How low can the lattice energy of rigid-ion AgNaO be, over all crystal structures?

Ions are modelled as classical hard spheres with central point charges: Ag⁺ of radius 1.15 Å, Na⁺ of radius 1 Å and O²⁻ of radius 1.4 Å. Two ions that don't overlap have the energy Z_i Z_j/r, with r in Å, so the unit is e²/(4πε₀ Å), about 14.4 eV. The radii only define a model, which needn't reproduce a real compound. Bound E₀, the infimum of the Ewald energy per formula unit over all periodic arrangements with the composition AgNaO, at any density and with any cell.

Bounds are rounded outwards (lower ones down, upper ones up), and the separate crystals' energies up. Gaps come from the printed bounds, as does the final percentage saved, which is rounded up.

Onsager spreads each charge over its ion's surface. By Newton's theorem no pair energy changes, and the total with the self-energies Z²/(2R) is a nonnegative field energy. So E₀ ≥ −(1/1.15 + 1/1 + 4/1.4)/2 ≈ −(0.8696 + 1 + 2.8571)/2 ≥ −2.364. Shells of like sign may overlap, since that only lowers their repulsion. So the cations' shells can grow by δ if the anions' shrink by δ. The best δ solves 1/(1.15 + δ)² + 1/(1 + δ)² = 4/(1.4 − δ)², and δ = −0.05 gives E₀ ≥ −(1/1.1 + 1/0.95 + 4/1.45)/2 ≈ −(0.9091 + 1.0526 + 2.7586)/2 ≥ −2.361.

The contact distances are Ag–Ag 2.3, Ag–Na 2.15, Ag–O 2.55, Na–Na 2, Na–O 2.4, O–O 2.8, and the radius ratios are 0.82 and 0.71. Each structure type (or its antitype) below has its free parameters tuned within a range and is shrunk until ions touch. Only the nearest shells are listed.
type | O around Ag | O around Na | touching, to 0.5% | volume (Å³) | E, at most
PbFCl (c/a = 1.96) | 5 at 2.55–2.56, 1 at 4.16 | 4 at 2.40, 8 at 4.19 | Ag–O, Na–O | 39.5 | −2.0062
half-Heusler | 4 at 2.55, 12 at 4.88 | 4 at 2.55, 12 at 4.88 | Ag–O | 51.1 | −1.9759
The first is P4/nmm (origin choice 1) with a = 3.433 and c/a = 1.955, O at (0, 1/2, 0.25), Na at (0, 0, 0), Ag at (0, 1/2, 0.63). Separate crystals, (1/2) Ag₂O (fluorite type, −1.97599 each) + (1/2) Na₂O (fluorite type, −2.09949 each), give −2.0377, which is lower.
The PbFCl type lies 0.3548 above the better smearing bound. No shells overlap in it, so all of that is field energy.

More generally, replace each pair energy by a smooth h_ij(r) that is no larger beyond contact. If the matrix of Fourier transforms ĥ_ij(k) is positive semidefinite, the sum of h over all pairs and self-pairs is a sum of squares over k, so E₀ ≥ −[h_AgAg(0) + h_NaNa(0) + h_OO(0)]/2. A semidefinite program takes h_ij as a Gaussian-smoothed pair energy plus a polynomial in r² times a Gaussian, and interval arithmetic verifies it. Its dual is the relaxed optimum, a set of neighbour shells (uncertified, and counted only above 0.02 neighbours) that no crystal need have. Gaps are relative to the best lattice energy found.
method | O touching Ag | O touching Na | h_AgAg(0), h_NaNa(0), h_OO(0) | lower bound | gap | seconds (per Gaussian width)
ionic radii | – | – | 0.870, 1.000, 2.857 | −2.364 | 16% | –
shifted radii | – | – | 0.909, 1.053, 2.759 | −2.361 | 16% | –
degree 3 | 5.32 | 6.92 | 0.781, 0.931, 2.639 | −2.176 | 6.8% | 1.5
degree 7 | 4.97 | 5.88 | 0.78832, 0.91398, 2.53292 | −2.1177 | 3.9% | 3.0
degree 15 | 4.89 | 5.81 | 0.78936, 0.91583, 2.52122 | −2.1133 | 3.7% | 4.5
degree 23 | 4.9 | 5.81 | 0.78926, 0.91577, 2.52117 | −2.1131 | 3.7% | 7.6
So −2.1131 ≤ E₀ ≤ −2.0377.

nearest shells | relaxed optimum | PbFCl type
Ag around Ag | 2.03 at 2.96, 7.52 at 4.45 | 4 at 2.99, 4 at 3.43
Na around Ag | 5.9 at 2.74, 9.37 at 4.26 | 4 at 3.02, 12 at 4.56–4.57
O around Ag | 4.9 at 2.55, 12.2 at 4.73 | 5 at 2.55–2.56, 1 at 4.16
Na around Na | 4.08 at 2.53, 10.5 at 4.07 | 4 at 2.43, 4 at 3.43
O around Na | 5.81 at 2.40, 15 at 4.54 | 4 at 2.40, 8 at 4.19
O around O | 12.1 at 3.65, 6.48 at 5.14 | 4 at 3.43, 8 at 4.14
Without the hard cores between like charges, the gap grows by less than a hundredth of itself.

So forming AgNaO from the separate crystals above can save at most 3.8% of their lattice energy.